Twelve bosons on Haldane's sphere at 2l = 6 with gate-screened repulsion

N = 12 bosons share the 7 orbitals of one Landau level on a sphere, a finite shell with l = 3. That is the value 2l = (2/3) N − 2 of the Read–Rezayi ν = 3/2 state. With n_m the number of pairs of angular momentum 2l − m (m even), and Haldane's pseudopotentials V_m as coefficients,
H = 0.7868 n₀ + 0.2043 n₂ + 0.1347 n₄ + 0.1164 n₆.
These are the rounded values for 1/r − 1/√(r² + 16) (in units of e²/εℓ) in the n = 0 Landau level, with r the chord in magnetic lengths ℓ and radius √3. There is no neutralizing background. Bound the ground-state energy E.

Bounds are rounded outwards (lower ones down, upper ones up), and the certificate's constant down. Gaps come from the printed numbers.

The 4 numbers n_m ≥ 0 sum to 66. Spread evenly over the pair states they give 30.31, the mean energy of all 18,564 states. The occupations 3006003 of the L_z orbitals give E ≤ 23.60. An unrestricted condensate (50 ms) gives E ≤ 24.64. The best vector in 676 occupation states (20 ms) gives E ≤ 21.41. Gaps to the best upper bound are given as shares of the 8.90 gained below that mean.

Minimizing ⟨H⟩ over mean n_m, under conditions that every state obeys, bounds E from below. The rank-k density multipole has the square G_k = 12 + 2 Σ R_k(m) n_m ≥ 0, where the 6j symbol in R_k(m) = 7(−1)^m{3 3 6−m; 3 3 k} makes it a polynomial in x = (6 − m)(7 − m)/24 − 1: R₁ = x, R₂ = (24 x² + x − 8)/15.
With G₁ alone, the minimum 16.66 has n₀ = 60/11 and n₂ = 666/11, where R₁ ≈ 0.750, −0.167 and G₁ = 0. Dually, with rounded multipliers, every V_m ≥ 0.3101 + 0.6355 R₁, and Σ R_k n_m ≥ −6, so E ≥ 66·0.3101 − 6·0.6355 ≥ 16.65.
With G₁ and G₂ alone, the minimum 20.82 has n₀ ≈ 14.03, n₂ = 468/11 and n₆ = 66/7, where R₂ ≈ 0.417, −0.500, 1.000 and G₁ = G₂ = 0. Dually, again with rounded multipliers, every V_m ≥ 0.3732 + 0.4462 R₁ + 0.1893 R₂, so E ≥ 66·0.3732 − 6·0.6355 ≥ 20.81.
Each row gives the bound, and the multipole that its minimum violates most, both from unrounded n_m.
conditions | E ≥ | gap | worst multipole | time
G_k, k ≤ 1 | 16.66 | 53% | G₂ = −44 | <1 ms
G_k, k ≤ 2 | 20.82 | 6.6% | all ≥ 0 | <1 ms
Onsager's choice, subtracting the potential's own multipole expansion, gives 19.23 (gap 24%).

A rounded certificate for the full linear program subtracts
0.2231 G₁ + 0.0946 G₂
from H, leaving the constant −3.8124 and pair energies ≥ 0.3732. So E ≥ 66·0.3732 − 3.8124 ≥ 20.81. The best trial state's excess of 0.60 over that sits, by unrounded values, in G₂ (70%) and n₄ (30%). The unrounded certificate, which isn't printed, proves the stronger 20.82.

In all, 20.82 ≤ E ≤ 21.41, with the lower bound from the unrounded certificate.

The mean n_m at each optimum, and the structure factor from all the unrounded n_m (uncertified):
m | x | spread evenly | linear program | best trial
0 | 0.75 | 30.64 | 14.03 | 15.31
2 | −0.17 | 21.21 | 42.55 | 38.41
4 | −0.75 | 11.79 | 0 | 4.81
6 | −1.00 | 2.36 | 9.43 | 7.47
G_k/12 for k = 1, …, 6, linear program: 0, 0, 1.00, 6.15, 1.27, 2.90.
Best trial: 0.00, 0.36, 1.38, 5.10, 1.76, 2.87.

Adding ⟨H⟩ ≤ 21.41 and extremizing each quantity proves that every ground state has 14.02 ≤ ⟨n₀⟩ ≤ 15.50, 34.73 ≤ ⟨n₂⟩ ≤ 42.55, 31.66 ≤ ⟨G₄⟩ ≤ 74.10 and G₁ ≤ 2.63. As L(L + 1) = 12 G₁, its angular momentum is L ≤ 5, out of a possible 36.